Barta's bound for the Heisenberg model on a 16-site fragment of the honeycomb lattice

For 16 spins 1/2, H = Σ Sᵢ·Sⱼ over 17 bonds: 1–2, 1–3, 2–4, 3–5, 4–6, 5–6, 5–7, 7–8, 8–9, 8–10, 10–11, 11–12, 11–13, 12–14, 13–15, 14–16, 15–16. Bound the lowest energy E with total Sᶻ = 1, and the step from E to the lowest energy with Sᶻ = 2.

Bounds are rounded outwards (lower ones down, upper ones up) unless marked “about”. Errors and the step's range come from the printed bounds.

Rotating the sublattice {1,4,5,8,11,14,15} by π about z (Marshall) makes every exchange element −1/2, so E ≥ min Hψ/ψ for any ψ > 0 on the 11,440 configurations with 7 spins down. By Lieb–Mattis the ground state has spin (9 − 7)/2 = 1, so E is its energy. If a counts antiparallel bonds, ψ = 1 has Hψ/ψ = 4.25 − a. As a is at most 17 and averages 17×2×7×9/(16×15) = 357/40, −12.75 ≤ E ≤ −4.675.

Take ψ = tᵃ with t = 1.39. Exchanging an antiparallel bond's spins adds −½t^(the change in a) to the diagonal energy. The worst configuration at each a:
a | configurations | down spins of the worst | Hψ/ψ
17 | 1 | {1,4,5,8,11,14,15} | −4.25 − ½(9t⁻² + 8t⁻³) ≥ −8.069
16 | 2 | {2,3,6,8,11,14,15} | −3.75 − ½(3t⁻¹ + 9t⁻² + 4t⁻³) ≥ −7.903
15 | 16 | {1,4,5,8,11,13,14} | −3.25 − ½(t² + 1 + 2t⁻¹ + 6t⁻² + 5t⁻³) ≥ −7.920
14 | 84 | {1,4,5,8,10,14,15} | −2.75 − ½(t³ + 3 + t⁻¹ + 6t⁻² + 3t⁻³) ≥ −8.064
13 | 283 | {2,3,6,8,10,14,15} | −2.25 − ½(t³ + t + 3 + 2t⁻¹ + 6t⁻²) ≥ −8.060
12 | 720 | {1,4,7,8,11,13,14} | −1.75 − ½(t³ + t² + 4 + 3t⁻¹ + 3t⁻²) ≥ −7.915
11 | 1401 | {1,4,7,8,10,14,15} | −1.25 − ½(2t³ + t² + 4 + 4t⁻²) ≥ −7.937
10 | 1958 | {2,3,5,7,11,13,14} | −0.75 − ½(2t³ + t² + t + 3 + t⁻¹ + 2t⁻²) ≥ −7.474
9 | 2186 | {1,2,7,8,10,14,15} | −0.25 − ½(2t³ + 3t² + 2 + 2t⁻²) ≥ −7.352
8 | 2078 | {2,3,5,7,11,12,13} | 0.25 − ½(3t³ + 2t² + 2 + t⁻²) ≥ −6.970
7 | 1382 | {3,5,6,9,11,12,13} | 0.75 − ½(2t³ + 5t²) ≥ −6.766
6 | 848 | {1,3,5,6,10,11,12} | 1.25 − ½(3t³ + 3t²) ≥ −5.677
5 | 379 | {1,2,3,4,10,11,12} | 1.75 − ½(3t³ + 2t²) ≥ −4.211
4 | 72 | {1,2,3,4,8,9,10} | 2.25 − ½(3t³ + t²) ≥ −2.745
3 | 26 | {1,2,3,5,7,8,9} | 2.75 − ½(2t³ + t²) ≥ −0.902
2 | 2 | {1…6,9} | 3.25 − ½(t³ + t²) ≥ 0.941
1 | 2 | {1…7} | 3.75 − ½(t³) ≥ 2.407
So E ≥ −8.069. Raising t worsens the row a = 13, and lowering it a = 17. Numerically, those values of a hold 17% and 9.0% of the true state's weight.

For comparison, H is the sum of the stars of 2 and 3 bonds around {1,4,5,8,11,14,15}, with the minima −(2 + 2)/4 and −(3 + 2)/4, so E ≥ −4×1 − 3×1.25 = −7.75.

The eigenvector certifies −7.21277 ≤ E ≤ −7.21276. Barta's and Rayleigh's bounds, each optimized, with parameters counted after symmetry and errors relative to that upper end:
  tᵃ (1 parameter): −8.062 (12%) and −6.730 (6.7%)
  a factor per bond and site (12 parameters, 0.1 s): −7.605 (5.4%) and −6.830 (5.3%)
  + pairs at distance 2 (20 parameters, 0.2 s): −7.447 (3.2%) and −6.999 (3.0%)
  + all pairs (38 parameters, 0.6 s): −7.367 (2.1%) and −7.201 (0.16%)
Rayleigh's best t is about 1.681, and at its unrounded value Barta's bound is about −11.1.

With 6 spins down, such functions give [−6.664, −6.398]. So by them alone the step lies between −6.664 + 7.201 = 0.537 and −6.398 + 7.367 = 0.969. That sector's eigenvector certifies [−6.43029, −6.43028], and the two eigenvectors narrow the difference to [0.78247, 0.78249].